Three electrons in a lattice of four wells, in one dimension

Three electrons (ħ = m = 1) move in the continuum between hard walls at x = ±4, in the potential v(x) = 0.5 cos(πx). They have the softened Coulomb repulsion w(r) = 0.5/√(r² + 1). E is the lowest doublet, and E′ the lowest quartet.

Bounds, including those on w, one-electron levels and Onsager's cost, are rounded outwards (lower ones down, upper ones up). Gaps and the percentage recovered come from the printed numbers.

The lowest one-electron levels are:
orbital | free wavenumber | energy to first order in v | certified at least
1 | (1/8)π | 0.077 + 0 | 0.050
2 | (1/4)π | 0.308 + 0 | 0.274
3 | (3/8)π | 0.694 + 0 | 0.638
4 | (1/2)π | 1.234 − 0.250 | 0.977
Dropping w gives E ≥ 2 × 0.050 + 0.274 = 0.374, and w ≥ w(8) ≥ 0.062 for each of three pairs raises that to 0.560.

Onsager: w is positive definite, so the three electrons with countercharges 0.9, 1 and 0.9 at −2.25, 0 and 2.25 have energy ≥ 0, self-terms included. In place of their repulsion, v gains 0.9w(|x + 2.25|) + w(|x|) + 0.9w(|x − 2.25|), at a cost of ½(3 + 0.9² + 1² + 0.9²)w(0) + 1.8w(2.25) + 0.81w(4.5) ≤ 1.859. The new levels give E ≥ 2 × 0.817 + 0.984 − 1.859 = 0.759, recovering 55% of w's effect (about 0.698).

A preliminary trial state gives E ≤ 1.08. Bazley's inequality w ≥ P[P(w + c)⁻¹P]⁻¹P − c holds for any projection P and shift c > 0. If P keeps the orbital products with energy under the cutoff 1.08 + 3c, all others stay at or above 1.08, and a finite matrix gives the bound. Projected singly, the pairs in the orbitals (1,1,2), even or odd under exchange, would trade means for harmonic means:
pair | number | ⟨w⟩ | 1/⟨1/(w + 0.15)⟩ − 0.15
(1,1) even | 1 | 0.300 | 0.266
(1,2) odd | 1.5 | 0.256 − 0.081 ≈ 0.175 | 0.163
(1,2) even | 0.5 | 0.256 + 0.081 ≈ 0.337 | 0.307
First order is about 0.374 + 0.300 + 1.5 × 0.175 + 0.5 × 0.337 ≈ 1.105. The cutoff 1.53 keeps eleven doublets and gives 1.060. The best trial state's main configurations in the first eight orbitals have these uncertified weights.
orbitals | energy | in that matrix's lowest state | in the best trial state
(1,1,2) | 2 × 0.050 + 0.274 = 0.374 | 0.9549 | 0.9492
(1,2,3) | 0.050 + 0.274 + 0.638 = 0.962 | 0.0350 | 0.0368
(1,1,4) | 2 × 0.050 + 0.977 = 1.077 | 0.0098 | 0.0109
(2,3,3) | 0.274 + 2 × 0.638 = 1.550 | left out | 0.0013
(1,3,4) | 0.050 + 0.638 + 0.977 = 1.665 | left out | 0.0007
(2,4,4) | 0.274 + 2 × 0.977 = 2.228 | left out | 0.0003
(2,2,4) | 2 × 0.274 + 0.977 = 1.525 | 0.0003 | 0.0002
all others | – | under 0.0005 | 0.0006

Rayleigh–Ritz gives upper bounds, and gaps are relative to w's effect, 0.698.
c | cutoff | states | lower | upper | gap | time
0.15 | 1.53 | 11 | 1.060 | 1.076 | 2.3% | 20 ms
0.7 | 3.18 | 33 | 1.0708 | 1.0720 | 0.17% | 30 ms
2 | 7.08 | 121 | 1.071607 | 1.071660 | 0.0076% | 40 ms
5 | 16.08 | 448 | 1.0716457 | 1.0716472 | 0.00021% | 0.12 s
At the fixed cutoff 7.08, c = 0.1 gives 1.071352, c = 1 gives 1.071567, c = 2 gives 1.071607 and c = 2.2 gives only the omitted states' 7.08 − 3 × 2.2 = 0.48. Altogether 1.0716457 ≤ E ≤ 1.0716472.

The same method encloses the other state.
state | bound without w | main orbitals and weight | lower | upper | minus E
lowest quartet | 0.962 | (1,2,3), 99% | 1.5012248 | 1.5012340 | [0.4295776, 0.4295883]

Other repulsions give:
w | E | E′ − E
0.05/√(r² + 1) | [0.44828, 0.44829] | [0.56987, 0.56989]
0.125/√(r² + 1) | [0.55614, 0.55615] | [0.54382, 0.54384]
0.25/√(r² + 1) | [0.73227, 0.73228] | [0.50283, 0.50286]
0.75/√(r² + 1) | [1.39540, 1.39541] | [0.36686, 0.36688]